Ground-state phase diagram of the Ising model on the Shastry–Sutherland lattice

The infinite Shastry–Sutherland lattice has sites (1,−2), (−2,−1), (2,1), (−1,2), repeated with periods (6,0) and (0,6), with metric R² = x² + y². Each site has a spin σ = ±1, and H = Σ J σᵢσⱼ, counting each pair once, with couplings labelled by symmetry class.

class | R² | example | pairs per site
1 | 8 | (4,−1) to (2,1) | 1/2
2 | 10 | (2,1) to (−1,2) | 2
4 | 32 | (1,−2) to (5,2) | 1/2

Bound the ground-state energy per site, E₀, for all real J₁, J₂ and J₄.

With spatial averages C = ⟨σᵢσⱼ⟩, the energy per site is E = (1/2)J₁C₁ + 2J₂C₂ + (1/2)J₄C₄. An inequality that holds in every state of a small cluster can be averaged over all the cluster's symmetry images. That makes it a linear constraint on these moments in any configuration, periodic or not. Below, a, b, c, … are the values on a cluster's sites, in order, and brackets give the classes of their pairs.

On the triangle a (1,−2), b (2,1), c (5,2) [ab, bc in class 2; ac in 4], ⟨(a−b+c)²⟩ = 3 − 4C₂ + 2C₄ ≥ 1, as the sum is odd, so L₁ = 1 − 2C₂ + C₄ ≥ 0.
On the sites of L₁, (a+b+c)² ≥ 1 gives L₂ = 1 + 2C₂ + C₄ ≥ 0.
On the triangle a (2,1), b (−1,2), c (1,4) [bc in 1; ab, ac in 2], (b+c−a)² ≥ 1 gives L₃ = 1 + C₁ − 2C₂ ≥ 0.
On the sites of L₃, (a+b+c)² ≥ 1 gives L₄ = 1 + C₁ + 2C₂ ≥ 0.

These, with the obvious 1 − C₁ ≥ 0 and 1 − C₄ ≥ 0, enclose a polytope with 5 vertices. As E is linear, its least value at a vertex bounds E₀ from below.

vertex | k with Lₖ = 0 | C₁ | C₂ | C₄ | E
I | 1, 3 | 1 | 1 | 1 | (J₁ + 4J₂ + J₄)/2
II | 2, 4 | 1 | −1 | 1 | (J₁ − 4J₂ + J₄)/2
III | 1, 2, 3, 4 | −1 | 0 | −1 | (−J₁ − J₄)/2
IV | 1, 2 | 1 | 0 | −1 | (J₁ − J₄)/2
V | 3, 4 | −1 | 0 | 1 | (J₄ − J₁)/2

Periodic structures realize these:
I: σ = +1 everywhere.
II: σ = −1 only where x ≡ 0 mod 2 (4-site cell).
III: σ = −1 only where x ≡ 2 mod 3 (4-site cell).
IV: σ = −1 only where y ≡ 1, 2, 4, 11 mod 12 (8-site cell).
V: σ = −1 only where y ≡ 0, 3 mod 4 (8-site cell).

As all 5 are realized, the bound is always exact. A realized vertex is a ground state wherever no adjacent vertex (in brackets) is lower:
I: J₂ ≤ 0 (II), J₁ + 2J₂ + J₄ ≤ 0 (III), 2J₂ + J₄ ≤ 0 (IV), J₁ + 2J₂ ≤ 0 (V).
II: J₂ ≥ 0 (I), 2J₂ ≥ J₁ + J₄ (III), 2J₂ ≥ J₄ (IV), 2J₂ ≥ J₁ (V).
III: J₁ + 2J₂ + J₄ ≥ 0 (I), J₁ + J₄ ≥ 2J₂ (II), J₁ ≥ 0 (IV), J₄ ≥ 0 (V).
IV: 2J₂ + J₄ ≥ 0 (I), J₄ ≥ 2J₂ (II), J₁ ≤ 0 (III).
V: J₁ + 2J₂ ≥ 0 (I), J₁ ≥ 2J₂ (II), J₄ ≤ 0 (III).

The last table starts from the box in which each moment has its own range, and admits the Lₖ by cluster size. It counts the region's vertices and those that a structure realizes. The searches whose results were kept took 0.3 s.

inequalities | vertices | realized | relative volume
none | 8 | 2 | 3.00
up to 3 sites | 5 | 5 | 1.00